Ground-state bootstrap of a soft mode with two components

On the whole of ℝ², with ħ = 1, H = ½(p_x² + p_y²) + V and
  V = 0.5(x² + y²) + 0.25(x² + y²)² + x²y² + 2x.
Bound the ground energy E₀ on both sides.

Bounds, including derived ones, are rounded outwards (lower ones down, upper ones up). Widths and growth factors come from the printed numbers, and keep two significant digits.

Expanded, V = 0.25x⁴ + 1.5x²y² + 0.25y⁴ + 0.5x² + 0.5y² + 2x. The ground state is invariant under y → −y. The partial derivatives of V are
  V_x = x³ + 3xy² + x + 2
  V_y = 3x²y + y³ + y
Stationarity, ⟨[H, O]⟩ = 0, gives
  O = xp_x: ⟨p_x²⟩ = ⟨x⁴⟩ + 3⟨x²y²⟩ + ⟨x²⟩ + 2⟨x⟩
  O = yp_y: ⟨p_y²⟩ = 3⟨x²y²⟩ + ⟨y⁴⟩ + ⟨y²⟩
  O = p_x: ⟨x³⟩ + 3⟨xy²⟩ + ⟨x⟩ + 2 = 0
So E₀ = ⟨ε⟩, with ε = 0.75x⁴ + 4.5x²y² + 0.75y⁴ + x² + y² + 3x.

Every state has ⟨O†O⟩ ≥ 0, and the ground state also has ⟨O†[H, O]⟩ ≥ 0, as O cannot lower its energy. For O = ∂_x + W, with a polynomial W, these are ⟨P⟩ ≥ 0 and ⟨N⟩ ≥ 0, where
  P = xV_x + W² − W_x, N = ½V_xx − 2WV_x + 0.5|∇W|², and likewise in the other variables.

From below:
  O = ∂_x + 1.1 + 1.2x − 0.37x² − 0.37y²: P₁ = 1.1369x⁴ + 3.2738x²y² + 0.1369y⁴ − 0.888x³ − 0.888xy² + 1.626x² − 0.814y² + 5.38x + 0.01
  O = ∂_y + 1.2y − 0.74xy: P₂ = 3.5476x²y² + y⁴ − 1.776xy² + 2.44y² + 0.74x − 1.2
  ε − 0.5P₁ − 0.5P₂ = 0.18155x⁴ + 1.0893x²y² + 0.18155y⁴ + 0.444x³ + 1.332xy² + 0.187x² + 0.187y² − 0.06x + 0.595
This equals 0.52 + Σ vᵀGv, where the positive pivots of G's Gaussian elimination show that it is a sum of squares:
  v = (y², x², x, 1), G = [0.18155, 0.14965, 0.156, −0.0815; 0.14965, 0.18155, 0.222, −0.055; 0.156, 0.222, 0.297, −0.03; −0.0815, −0.055, −0.03, 0.075], pivots ≈ 0.18, 0.058, 0.013, 0.0036
  v = (xy, y), G = [0.79, 0.51; 0.51, 0.35], pivots ≈ 0.79, 0.021
Hence E₀ ≥ 0.52.

From above:
  O = ∂_x + 2.3x: N₃ = −4.6x⁴ − 13.8x²y² − 3.1x² + 1.5y² − 9.2x + 3.145
  O = ∂_y + 2.3y: N₄ = −13.8x²y² − 4.6y⁴ + 1.5x² − 3.1y² + 3.145
  −ε − 0.24N₃ − 0.24N₄ + 0.39V_x = 0.354x⁴ + 2.124x²y² + 0.354y⁴ + 0.39x³ + 1.17xy² − 0.616x² − 0.616y² − 0.402x − 0.7296
This equals −1.12 + Σ vᵀGv:
  v = (y², x², x, 1), G = [0.354, 0.352, 0.195, −0.363; 0.352, 0.354, 0.195, −0.363; 0.195, 0.195, 0.11, −0.201; −0.363, −0.363, −0.201, 0.3904], pivots ≈ 0.35, 0.0040, 0.0023, 0.017
  v = (xy, y), G = [1.42, 0.39; 0.39, 0.11], pivots ≈ 1.4, 0.0029
Hence E₀ ≤ 1.12.

Give weight 1 to x and y and weight 2 to each momentum. Both conditions, for all O up to a total weight, and stationarity, for products of two such O, form a semidefinite program in the moments. Its least and greatest ⟨H⟩ bound E₀, and its duals are checked exactly. The width between the bounds is relative to the zero-point energy, E₀ − min V ≈ 1.93.

constraints | free moments | lower | upper | width | seconds
⟨V⟩ with position moments only | 8 | −1.2501 | none | — | 0.01
weight 2, without ⟨O†[H, O]⟩ ≥ 0 | 7 | 0.55 | none | — | 0.01
weight 2 (8 operators) | 10 | 0.55 | 1.02 | 0.24 | 0.02
weight 3 (16 operators) | 20 | 0.6759 | 0.6872 | 0.0059 | 0.04
weight 4 (30 operators) | 30 | 0.679494 | 0.67973 | 1.2×10⁻⁴ | 0.1
weight 5 (50 operators) | 48 | 0.67950952 | 0.67950959 | 3.6×10⁻⁸ | 0.5

Trial states give E₀ ≤ 0.701 (Hartree product) and E₀ ≤ 0.67950954 (44 oscillator states a variable). The bootstrap's upper bound passes the first at weight 3.

With constraints left out at weight 4, each bound's distance from the opposite end of the best interval, [0.67950952, 0.67950954], grows by the factor in brackets:

restriction | lower | upper
no product of two momenta | 0.679455 (×3.5) | 0.68003 (×2.4)
no O above weight 2 mixes variables | 0.6733 (×400) | 0.697 (×79)
⟨O†[H, O]⟩ ≥ 0 only to weight 3, stationarity kept | 0.6784 (×71) | 0.6868 (×33)
⟨O†O⟩ only to weight 3 | 0.67898 (×34) | 0.6819 (×11)
no O of weight 4 acts on y | 0.67890 (×39) | 0.6851 (×25)

The same constraints bound other means. The further columns are uncertified.

mean of | certified at weight 4 | a loose optimum at weight 2, without ⟨O†[H, O]⟩ ≥ 0 | Hartree product state
x | [−0.68069, −0.68039] | −0.63 | −0.67
x² | [0.72789, 0.72811] | 0.69 | 0.71
y² | [0.26475, 0.26500] | 0.30 | 0.25
x²y² | [0.16470, 0.16494] | 0.12 | 0.18
x⁴ | [1.10652, 1.10694] | 1.04 | 1.06
p_x² | [0.96790, 0.96835] | 0.83 | 0.97

The covariance of x² and y² is in [−0.02825, −0.02776], so they are anticorrelated. O = y + 0.18xy − 0.03x²y − 0.01y³ has zero mean, ⟨O[H, O]⟩ ≤ 0.372 and ⟨O²⟩ ≥ 0.2007, so E₁ − E₀ ≤ 1.854 (diagonalization gives 1.851). The harmonic approximation min V + ½Σω, with min V ≈ −1.25 and ω ≈ 2, 2, gives 0.75, which is provably too high.